Casimir inequalities for the spin-½ Heisenberg three-leg triangular strip

Each cell n ∈ ℤ has spins aₙ, bₙ and cₙ of length ½ (ħ = 1), and

H = Σₙ [aₙ·aₙ₊₁ + bₙ·bₙ₊₁ + cₙ·cₙ₊₁ + aₙ·bₙ + bₙ·cₙ + bₙ·aₙ₊₁ + cₙ·bₙ₊₁].

Bound the ground-state energy per cell, e, in exact rationals by adding angular momenta.

Bounds and percentage ranges are rounded outwards (lower ends down, upper ends up), but a fraction's decimal after ≈ is rounded to the nearest. The gap and percentages come from the printed bounds.

Averaged over n, let x = ⟨aₙ·aₙ₊₁ + cₙ·cₙ₊₁⟩/2, y = ⟨bₙ·bₙ₊₁⟩ and z = ⟨aₙ·bₙ + bₙ·cₙ + bₙ·aₙ₊₁ + cₙ·bₙ₊₁⟩/4, so that e = 2x + y + 4z. A block here is two groups of spins, with one coupling inside each and one between them. The pairs in a group of total length A add up to [A(A + 1) − Σs(s + 1)]/2, and groups of lengths A ≥ B have a scalar product in [−B(A + 1), AB]. A block's lowest level, averaged over its images under the lattice's symmetries, is a linear inequality on the means, and a linear program combines these.

Single bonds give x ≥ −3/4, y ≥ −3/4 and z ≥ −3/4, so e ≥ −3/2 − 3/4 − 3 = −21/4 = −5.25.

Blocks of three spins:
- a₂·(a₁ + a₃) ≥ −½×(1 + 1), so x ≥ −1/2 (the last optimum had −3/4).
- (a₁ + b₁ + a₂)² ≥ 3/4 (spin ½ or more) puts its three pairs' sum at or above (3/4 − 3×3/4)/2, so x + 2z ≥ −3/4 (was −9/4).
- (b₁ + c₁ + b₂)² ≥ 3/4 (spin ½ or more) puts its three pairs' sum at or above (3/4 − 3×3/4)/2, so y + 2z ≥ −3/4 (was −9/4).
Then e = x + (x + 2z) + (y + 2z) ≥ −1/2 − 3/4 − 3/4 = −2. An optimal point is x = −1/2, y = −1/2, z = −1/8. Such blocks of four, five or six gain nothing in x, y and z alone.

Bring in the uncoupled p = ⟨aₙ·bₙ₊₁ + bₙ·cₙ₊₁ + bₙ·aₙ₊₂ + cₙ·bₙ₊₂⟩/4 and q = ⟨aₙ·aₙ₊₂ + cₙ·cₙ₊₂⟩/2, which must cancel in the end:
- With a₁ + b₁ + b₂ + a₃ of length 0, 1 or 2, 4 a₂·(a₁ + b₁ + b₂ + a₃) + a₁·b₁ + a₁·b₂ + a₁·a₃ + b₁·b₂ + b₁·a₃ + b₂·a₃ is at least 0 − 3/2 = −3/2, −4 − 1/2 = −9/2 or −6 + 3/2 = −9/2, so 8x + y + 10z + 2p + q ≥ −9/2.
- (a₁ + a₂ + a₃)² ≥ 3/4 (spin ½ or more) puts its three pairs' sum at or above (3/4 − 3×3/4)/2, so 2x + q ≥ −3/4.
- With a₁ + b₁ of length 0 or 1, −2 a₃·(a₁ + b₁) + a₁·b₁ is at least 0 − 3/4 = −3/4 or −1 + 1/4 = −3/4, so z − 2p − 2q ≥ −3/4.
- a₁·b₂ ≤ ½×½, so p ≤ 1/4.
Then e = (3/13)(8x + y + 10z + 2p + q) + (1/13)(2x + q) + (10/13)(y + 2z) + (2/13)(z − 2p − 2q) − (2/13)p ≥ −27/26 − 3/52 − 15/26 − 3/26 − 1/26 = −95/52 ≈ −1.8269. An optimal point is x = −21/52, y = −25/52, z = −7/52, p = 1/4, q = 3/52.

Bring in the uncoupled r = ⟨bₙ·bₙ₊₂⟩, which must cancel in the end:
- With b₁ + b₂ of length 0 or 1, 2 (b₁ + b₂)·(c₁ + a₂ + b₃) + 5 b₁·b₂ is at least 0 − 15/4 = −15/4 or −5 + 5/4 = −15/4, so 7y + 8z + 2r ≥ −15/4.
- With b₁ + c₁ of length 0 or 1, −2 b₃·(b₁ + c₁) + b₁·c₁ is at least 0 − 3/4 = −3/4 or −1 + 1/4 = −3/4, so z − 2p − 2r ≥ −3/4.
Then e = (1/5)(8x + y + 10z + 2p + q) + (2/5)(x + 2z) + (1/10)(y + 2z) + (1/10)(7y + 8z + 2r) + (1/10)(z − 2p − 2q) + (1/10)(z − 2p − 2r) ≥ −9/10 − 3/10 − 3/40 − 3/8 − 3/40 − 3/40 = −9/5 = −1.8. An optimal point is x = −3/10, y = −3/10, z = −9/40, p = 3/16, q = 3/40, r = 3/40.

All two-group blocks of up to six among seven consecutive spins (ordered a₁, b₁, c₁, a₂, …), with 9 unknowns, give e ≥ −1.7822 from 9 inequalities, a separate certificate that is not printed. The uncoupled p, q and r were picked with hindsight, by trying subsets of the means in this program's certificate.

From above, take products of blocks in which two groups at full length are coupled to their least total spin. The projection theorem gives the moments, and a bond between blocks has their product. Periods of 1, 2 and 3 cells were searched.
- Single spins, repeated every two cells: point a₁, b₁, c₁ up and a₂, b₂, c₂ down. Then x = −1/4, y = −1/4 and z = (4×1/4 − 4×1/4)/8 = 0, so e ≤ −3/4 = −0.75.
- Pairs, repeated every two cells: couple a₁ with a₂ to a singlet, so that ⟨a₁·a₂⟩ = −3/4; likewise b₁ with c₁; likewise b₂ with c₂. Then x = (−3/4 + 3×0)/4 = −3/16, y = 0 and z = (6×0 − 2×3/4)/8 = −3/16, so e ≤ −9/8 = −1.125.
- Up to four spins, repeated every two cells: couple a₁ with a₂ to a singlet, so that ⟨a₁·a₂⟩ = −3/4; couple b₁ + c₂ (spin 1) with c₁ + b₂ (spin 1) to a singlet, so that, for example, ⟨b₁·c₁⟩ = −1/2. Then x = (−3/4 + 2×0 − 1/2)/4 = −5/16, y = (−1/2 + 0)/2 = −1/4 and z = (5×0 − 2×1/2 + 1/4)/8 = −3/32, so e ≤ −5/4 = −1.25.

Numerically, weighted clusters of 13 spins certify e ≥ −1.574 (1 s for the best cluster tried), and a matrix-product state of bond dimension 32 certifies e ≤ −1.492 (3 s). The gap between the rational bounds −1.7822 (from all two-group blocks) and −5/4 is 0.532, about 36% of |e| ≈ 1.492. By the numerical bounds, the rational lower bound's own error is 39 to 55% of that gap.

The matrix-product state has x = −0.355, y = −0.294, z = −0.122, p = 0.101, q = 0.095 and r = 0.059 (uncertified). Its excess over −9/5, which includes its own error, is the sum of each inequality's slack times its multiplier:

inequality | slack | multiplier | product
8x + y + 10z + 2p + q ≥ −9/2 | 0.443 | 1/5 | 0.089
x + 2z ≥ −3/4 | 0.151 | 2/5 | 0.060
y + 2z ≥ −3/4 | 0.212 | 1/10 | 0.021
7y + 8z + 2r ≥ −15/4 | 0.834 | 1/10 | 0.083
z − 2p − 2q ≥ −3/4 | 0.236 | 1/10 | 0.024
z − 2p − 2r ≥ −3/4 | 0.308 | 1/10 | 0.031

These products, from the rounded means, add up to 0.308.

With coupling J on the z bonds, e = 2x + y + 4Jz. Keep to coupled pairs. Other blocks then matter too:
- b₂·(b₁ + b₃) ≥ −½×(1 + 1), so y ≥ −1/2.
- b₂·(c₁ + a₂ + c₂ + a₃) ≥ −½×(2 + 1), so z ≥ −3/8.

J | optimal x, y, z | e ≥
0 to 3/2 | −1/2, −1/2, −1/8 | −3/2 − (1/2)J
3/2 to 4 | 0, 0, −3/8 | −(3/2)J